Bound states of a network with five attractive vertices and three leads

The wires are AB of length 1; AD, BE of length 2; BC, BD, CF, DE, EF of length 3. Half-infinite leads start at B, D and F. A continuous ψ has the energy ∫ψ′² + Σαψ(vertex)², with α = −3 at C and D; α = −2 at B, E and F; α = 2 at A. Count the levels λ = −κ² below the continuum, and bound them.

Bounds on λ and κ are rounded outwards (lower ones down, upper ones up), and for the supersolution κ coth κℓ is rounded down and κ/sinh κℓ up. Percentages and factors come from the printed bounds, and are rounded up.

For given vertex values, named after the vertices, the least energy is approached with ψ linear on the wires and nearly constant on the leads:

7A²/2 + B²/6 − 7C²/3 − 11D²/6 − 5E²/6 − 4F²/3 − 2AB − AD − 2BC/3 − 2BD/3 − BE − 2CF/3 − 2DE/3 − 2EF/3
= (7/2)(A − 2B/7 − D/7)² − (7/3)(C + B/7 + F/7)² − (40/21)(D + B/4 + 7E/40)² + (1/21)(B − 35E/4 + F)² − (1061/240)(E − 20F/1061)² − (1413/1061)F².

With four negative squares, there are exactly four negative levels.

Cutting every wire at its midpoint lowers all levels, and forcing ψ = 0 at a vertex's neighbours raises the lowest. Either way, each attractive vertex is left at the centre of a star, whose κ solves one equation.

vertex | cut star | pinned star
B | κ[1 + tanh(κ/2) + tanh(κ) + 2 tanh(3κ/2)] = 2, κ ≤ 0.609 | unbound: Σ1/ℓ = 13/6 ≥ 2
C | κ[2 tanh(3κ/2)] = 3, κ ≤ 1.531 | κ[2 coth(3κ)] = 3, κ ≥ 1.49
D | κ[1 + tanh(κ) + 2 tanh(3κ/2)] = 3, κ ≤ 0.875 | κ[1 + coth(2κ) + 2 coth(3κ)] = 3, κ ≥ 0.718
E | κ[tanh(κ) + 2 tanh(3κ/2)] = 2, κ ≤ 0.839 | κ[coth(2κ) + 2 coth(3κ)] = 2, κ ≥ 0.605
F | κ[1 + 2 tanh(3κ/2)] = 2, κ ≤ 0.761 | κ[1 + 2 coth(3κ)] = 2, κ ≥ 0.648

So −2.35 ≤ λ₁ ≤ −2.22.

For given vertex values, the least energy plus κ²∫ψ² is a quadratic form. Its matrix Q has the diagonal α + κ×(leads) + Σκ coth κℓ and the off-diagonals −κ/sinh κℓ. At κ = 1.51, (κ coth κℓ, κ/sinh κℓ) is (1.664, 0.702) for ℓ = 1; (1.517, 0.148) for ℓ = 2; (1.510, 0.033) for ℓ = 3. Rounded down and applied to (1, 1, 20, 1, 1, 1), Q gives

A: 5.181×1 − 0.702×1 − 0.148×1 = 4.331
B: 5.711×1 − 0.702×1 − 0.033×(20 + 1) − 0.148×1 = 4.168
C: 0.020×20 − 0.033×(1 + 1) = 0.334
D: 3.047×1 − 0.148×1 − 0.033×(1 + 1) = 2.833
E: 2.537×1 − 0.148×1 − 0.033×(1 + 1) = 2.323
F: 2.530×1 − 0.033×(20 + 1) = 1.837

Such a positive vector with no negative row (a supersolution) makes Q positive semidefinite, so λ₁ ≥ −2.2801. In general Q has one negative pivot for each level below −κ². Take the pivots from A to F.

At κ = 1.5 they are 5.16, 5.57, 0.00054, 3.00, 2.50, 0.444, and at 1.499 the negative one is C's −0.0015, so −2.2500 ≤ λ₁ ≤ −2.2470.
At κ = 0.769 they are 4.03, 2.17, −1.44, 0.127, 0.068, 0.024, and at 0.768 the negative ones are C's −1.4 and F's −0.060, so −0.5914 ≤ λ₂ ≤ −0.5898.
At κ = 0.676 they are 3.92, 1.78, −1.62, −0.228, 0.342, 0.0012, and at 0.675 the negative ones are C's −1.6, D's −0.23 and F's −0.0034, so −0.4570 ≤ λ₃ ≤ −0.4556.
At κ = 0.531 they are 3.77, 1.21, −1.89, −0.775, −0.165, 0.0019, and at 0.53 the negative ones are C's −1.9, D's −0.78, E's −0.17 and F's −0.0047, so −0.2820 ≤ λ₄ ≤ −0.2809.

Against those upper bounds, κ² of the deepest cut stars overstates the binding energies by at most 4.4%, 30%, 55% and a factor of 2.1, and the supersolution, with κ set just above the numerical ground state's, overstates the first by at most 1.5%.